Density-matrix bounds for H₂PO⁻ as the orbital space grows

The model geometry is Cs, with these bond lengths in Å: P–O 1.54; each P–H 1.51. Angles: H1–P–H2 84°, H1–P–O 109°. H(M) is the Coulomb Hamiltonian of 10 electrons in the 5 highest filled orbitals of restricted Hartree–Fock/cc-pVDZ and the first M − 5 of their MP2 natural virtual orbitals, with 8 inner orbitals (7 a′, 1 a″) kept full. This finite model is defined by its integrals in double precision, and its lower bounds say nothing about the continuum.

Orbitals (Cs labels; main atomic weights; outer means beyond the valence shells):
1 (a′): σ(P–O, P–H); O 2p 57%, P 3p 22%
2 (a″): mixed; P 3p 41%, H 1s 32%
3 (a′): π(P–O); O 2p 68%, P 3p 26%
4 (a″): nonbonding; O 2p 63%, H 1s 32%
5 (a′): π*(P–O); P 3p 36%, O 2p 34%
6 (a″): mixed; P 3p 45%, H 1s 23%, non-valence 22%
7 (a′): partly outer
8 (a′): σ*(P–O); P 3p 28%, O 2p 19%, P 3s 13%, non-valence 30%
9 (a″), 10 (a′), 11 (a′): outer

E(M) is its lowest singlet eigenvalue, in millihartree (mEh) from the Hartree–Fock determinant Φ, at −416.7285 hartree. How tight are the lower bounds at M = 6, 7, 8, 9, 10 and 11, and does a bound for one space hold in the next?

Energy bounds are rounded outwards (lower ones down, upper ones up), and the tabulated MP2, CCSD and CCSD(T) energies towards E. The gaps and percentages that follow come from the printed numbers, and are rounded up where marked ≤.

⟨H⟩ is linear in the one- and two-electron density matrices (the moments), so its minimum under conditions that every state obeys is a lower bound, here certified in interval arithmetic. The minimizing moments are called the optimum. With annihilators a, occupations n = a†a and their total N, ⟨B†B⟩ ≥ 0 for any linear combination B of monomials aa (D), a†a† (Q) or a†a (G). For aaa (T1) or a†aa (T2), the three-electron terms cancel in ⟨B†B + BB†⟩ ≥ 0. The moments are spin-invariant, and obey the sum rules ⟨X(N − 10)⟩ = ⟨XS_z⟩ = 0 for X = 1 or a†a.

The MP2 occupations of orbitals 6 to 11 are 0.033, 0.026, 0.024, 0.011, 0.0087, 0.0065. Full CI gives the trial states Ψ, which are numerically exact.
M | determinants | totally symmetric singlet functions | distinct moments | E ≤
6 | C(6,5)² = 36 | 12 | 201 | −13.3347
7 | C(7,5)² = 441 | 104 | 353 | −42.5500
8 | C(8,5)² = 3,136 | 606 | 583 | −81.491
9 | C(9,5)² = 15,876 | 2,676 | 906 | −97.20
10 | C(10,5)² = 63,504 | 9,772 | 1,358 | −110.69
11 | C(11,5)² = 213,444 | 30,632 | 1,969 | −120.49

Lower bounds, each with its gap over the correlation energy −E(M) and its seconds (– was not run):
M | DQ | DQG | DQG+T1 | DQG+T1+T2
6 | −13.3348 (≤ 0.00075%, 0.04) | −13.3348 (≤ 0.00075%, 0.06) | −13.3348 (≤ 0.00075%, 0.1) | −13.3348 (≤ 0.00075%, 0.4)
7 | −133.1 (213%, 0.05) | −43.874 (3.1%, 0.1) | −43.572 (2.4%, 0.3) | −42.6121 (0.15%, 2.1)
8 | −496 (509%, 0.2) | −85.49 (4.9%, 0.4) | −84.18 (3.3%, 0.8) | −81.716 (0.28%, 7.1)
9 | −662 (581%, 0.5) | −107.61 (11%, 1.1) | −101.83 (4.8%, 2.2) | –
10 | −968 (775%, 1.3) | −125.65 (14%, 2.8) | −116.78 (5.5%, 5.3) | –
11 | −1136 (843%, 3.7) | −139.73 (16%, 5.2) | −128.77 (6.9%, 12) | –
At M = 6 there are only two holes, for which Q is exact.

At M = 7 (moments are uncertified), the DQG optimum violates T2, for example on orbitals 1 [σ(P–O, P–H)], 3 [π(P–O)], 5 [π*(P–O)], 6 [mixed] and 7 [partly outer]. Take B₁ = a†₆↓a₇↑a₁↑, B₂ = a†₆↓a₇↑a₃↑ and B₃ = a†₆↓a₇↑a₅↑ (braces are anticommutators).
rounded mean of | Ψ | DQG
{B₁†, B₁} = n₁↑(1−n₆↓)n₇↑ + (1−n₁↑)n₆↓(1−n₇↑) = n₆↓ − n₁↑n₆↓ + n₁↑n₇↑ − n₆↓n₇↑ | 0.00570 | 0.00475
{B₂†, B₂} = n₃↑(1−n₆↓)n₇↑ + (1−n₃↑)n₆↓(1−n₇↑) | 0.00553 | 0.00470
{B₃†, B₃} = n₅↑(1−n₆↓)n₇↑ + (1−n₅↑)n₆↓(1−n₇↑) | 0.00413 | 0.00298
{B₁†, B₂} = [(1−n₆↓)n₇↑ − n₆↓(1−n₇↑)]a†₁↑a₃↑ = −(n₆↓ − n₇↑)a†₁↑a₃↑ | −0.00168 | −0.00163
{B₁†, B₃} = [(1−n₆↓)n₇↑ − n₆↓(1−n₇↑)]a†₁↑a₅↑ = −(n₆↓ − n₇↑)a†₁↑a₅↑ | 0.00246 | 0.00223
{B₂†, B₃} = [(1−n₆↓)n₇↑ − n₆↓(1−n₇↑)]a†₃↑a₅↑ = −(n₆↓ − n₇↑)a†₃↑a₅↑ | 0.00228 | 0.00229
For B = 2B₁ + 2B₂ − 3B₃, the last column gives ⟨B†B + BB†⟩ = 4×0.00475 + 4×0.00470 + 9×0.00298 − 8×0.00163 − 12×0.00223 − 12×0.00229 = −0.00266, against 0.01177 in Ψ. Alone, this 3×3 block gains next to nothing.

At M = 8, the DQG optimum violates T1, for example on orbitals 1 [σ(P–O, P–H)], 3 [π(P–O)] and 8 [σ*(P–O)]. For B = a₈↑a₃↑a₁↑, {B†, B} = n₁↑n₃↑n₈↑ + (1−n₁↑)(1−n₃↑)(1−n₈↑) = 1 − n₁↑ − n₃↑ − n₈↑ + n₁↑n₃↑ + n₁↑n₈↑ + n₃↑n₈↑ has the mean 0.0005 in Ψ, but −0.0003 in that optimum. Alone, this inequality gains next to nothing.

At M = 8, the DQG optimum violates T2, for example on orbitals 1 [σ(P–O, P–H)], 3 [π(P–O)], 7 [partly outer] and 8 [σ*(P–O)]. Take B₁ = a†₇↑a₈↑a₁↑ and B₂ = a†₇↑a₈↑a₃↑.
rounded mean of | Ψ | DQG
{B₁†, B₁} = n₁↑(1−n₇↑)n₈↑ + (1−n₁↑)n₇↑(1−n₈↑) = n₇↑ − n₁↑n₇↑ + n₁↑n₈↑ − n₇↑n₈↑ | 0.0089 | 0.0074
{B₂†, B₂} = n₃↑(1−n₇↑)n₈↑ + (1−n₃↑)n₇↑(1−n₈↑) | 0.0070 | 0.0054
{B₁†, B₂} = [(1−n₇↑)n₈↑ − n₇↑(1−n₈↑)]a†₁↑a₃↑ = −(n₇↑ − n₈↑)a†₁↑a₃↑ | 0.0070 | 0.0070
In the last column the cross term's size exceeds the Cauchy–Schwarz limit √(0.0074×0.0054) = 0.0063. For B = B₁ − B₂, ⟨B†B + BB†⟩ = 0.0074 + 0.0054 − 2×0.0070 = −0.0012, against 0.0019 in Ψ. Alone, this 2×2 block gives E ≥ −85.47, closing 0.5% of the gap.

At M = 9, the DQG optimum violates T1, for example on orbitals 2, 6 [mixed] and 9 [outer]. For B = a₉↑a₆↑a₂↑, {B†, B} = n₂↑n₆↑n₉↑ + (1−n₂↑)(1−n₆↑)(1−n₉↑) = 1 − n₂↑ − n₆↑ − n₉↑ + n₂↑n₆↑ + n₂↑n₉↑ + n₆↑n₉↑ has the mean 0.0003 in Ψ, but −0.0014 in that optimum. Alone, this inequality gives E ≥ −107.51, closing 1.0% of the gap.

The best bounds enclose the fall in E at each step. The last two columns name the first trial state that lies below the smaller space's lower bound.
step | at least | at most | undercuts DQG | undercuts DQ
6 → 7 | −13.3348 − (−42.5500) = 29.2152 | −13.3347 − (−42.6121) = 29.2774 | M = 7 | M = 7
7 → 8 | −42.6121 − (−81.491) = 38.8789 | −42.5500 − (−81.716) = 39.166 | M = 8 | none here
8 → 9 | −81.716 − (−97.20) = 15.484 | −81.491 − (−101.83) = 20.339 | M = 9 | none here
9 → 10 | −101.83 − (−110.69) = 8.86 | −97.20 − (−116.78) = 19.58 | M = 10 | none here
10 → 11 | −116.78 − (−120.49) = 3.71 | −110.69 − (−128.77) = 18.08 | none here | none here
So a bound does not carry over: the best one for M = 6, 7, 8, 9 or 10 is provably false in the next space.

Floating-point approximations, and the side of E(M) on which the bounds put them:
M | MP2 | CCSD | CCSD(T)
6 | −9.6 above | −13.3347 undecided | −13.3347 undecided
7 | −36.5 above | −41.65 above | −42.417 above
8 | −80.18 above | −80.00 above | −81.24 above
9 | −92.6 above | −95.86 above | −96.79 above
10 | −103.0 above | −109.17 above | −110.20 above
11 | −111.0 above | −118.73 above | −119.95 above
With all 29 virtual orbitals, MP2 gives −210.1.